Relaxation rate of a birth–death process with self-repressed production

A count n = 0, 1, 2, … rises by one at rate b(n) = 0.1n(n − 1) + 40/(n + 2) (pairwise autocatalysis + self-repressed production) and falls by one at rate d(n) = 0.2n(n + 2) + 8 min(n, 2) (recombination with an excess partner + service). Bound the generator's gap Δ, with no cut-off on n.

Bounds are rounded outwards (lower ones down, upper ones up), and the constant B in Hardy's inequality is rounded up. Percentages come from the printed bounds.

For any observable f, the differences f(n+1) − f(n) decay under a tridiagonal matrix whose row n is −d(n), a(n) = b(n) + d(n+1), −b(n+1). Constants drop out, so its lowest level is Δ. A positive trial vector with successive ratios v(n) gives Chen's Barta-type bound Δ ≥ inf κ(n), κ = a(n) − d(n)/v(n−1) − b(n+1)v(n).
With v = 1, κ = (n³ + 8n² + 21n + 218)/[5(n + 2)(n + 3)] for n ≥ 2, and runs 229/15, 182/15, 3, 38/15, 2.35, 81/35, 106/45, 22/9, …. Its least value is at n = 5, so Δ ≥ 81/35.
With v = 3/2, κ = (n⁴ + 22n³ + 447n² + 682n + 2136)/[60(n + 2)(n + 3)] for n ≥ 2, and runs 8.6, 9.9, 137/30, 74/15, 38/7, 5.98, …. Its least value is at n = 2, so Δ ≥ 137/30.

From π(n+1)/π(n) = b(n)/d(n+1), the equilibrium π runs 0.151, 0.352, 0.266, 0.143, 0.059, 0.020, 0.0061, …, with median 1. Hardy's inequality gives Δ ≥ 1/(4B), where B is the largest product of a tail's probability and the resistance Σ1/(πb) between it and the median. From the unrounded π, the largest on each side are 1/b(0) = 1/20 for n = 0 and 0.231 × 0.581 for n ≥ 3. So Δ ≥ 1/(4 × 0.135) ≥ 1.85.

To force κ ≥ x, take p(n) = b(n+1)v(n) from the pivots p(n) = a(n) − x − b(n)d(n)/p(n−1):
n | b | d | a | p at x = 6.1, rounded down | at 6.2, up
0 | 20 | 0 | 28.6 | 22.5 | 22.4
1 | 40/3 | 8.6 | 464/15 | 19.73 | 19.62
2 | 10.2 | 17.6 | 29.2 | 14 | 13.86
3 | 8.6 | 19 | 29.4 | 11.62 | 11.42
4 | 118/15 | 20.8 | 463/15 | 10.68 | 10.34
5 | 54/7 | 23 | 1166/35 | 10.6 | 9.955
6 | 8 | 25.6 | 36.6 | 11.17 | 9.828
7 | 389/45 | 28.6 | 1829/45 | 12.41 | 9.289
8 | 9.6 | 32 | 45.4 | – | 6.129
9 | 596/55 | 35.8 | 2796/55 | – | −18.65
As p(7) ≥ (5/4)b(8), continue with v = 5/4. Then κ(8 + j) − 6.1 ≥ (3j⁴ + 162j³ + 2549j² + 11830j + 3400)/[200(j + 10)(j + 11)] ≥ 0, so Δ ≥ 6.1. The pivot −18.65 shows that a finite block has a level at or below 6.2, so Δ ≤ 6.2.

The same two tests, with x optimized:
pivots kept | tail v | Δ ≥ | Δ ≤ | width over the best upper bound | seconds
3 | 14/9 | 4.94 | 12.8 | 128% | 0.09
5 | 3/2 | 5.85 | 7.79 | 32% | 0.08
8 | 5/4 | 6.119 | 6.33 | 3.4% | 0.07
10 | 7/6 | 6.1320 | 6.176 | 0.72% | 0.08
13 | 11/10 | 6.13370 | 6.1376 | 0.064% | 0.08
15 | 11/10 | 6.13376 | 6.13454 | 0.013% | 0.07
18 | 21/20 | 6.13381 | 6.13388 | 0.0011% | 0.08

So 6.13381 ≤ Δ ≤ 6.13388, a width of 0.0011% of the upper bound. Hardy reaches 30% of that bound, and v = 3/2 reaches 74%. The test function n has ⟨b⟩/Var n ≈ 12.4/1.60, about 1.26 times that bound (uncertified).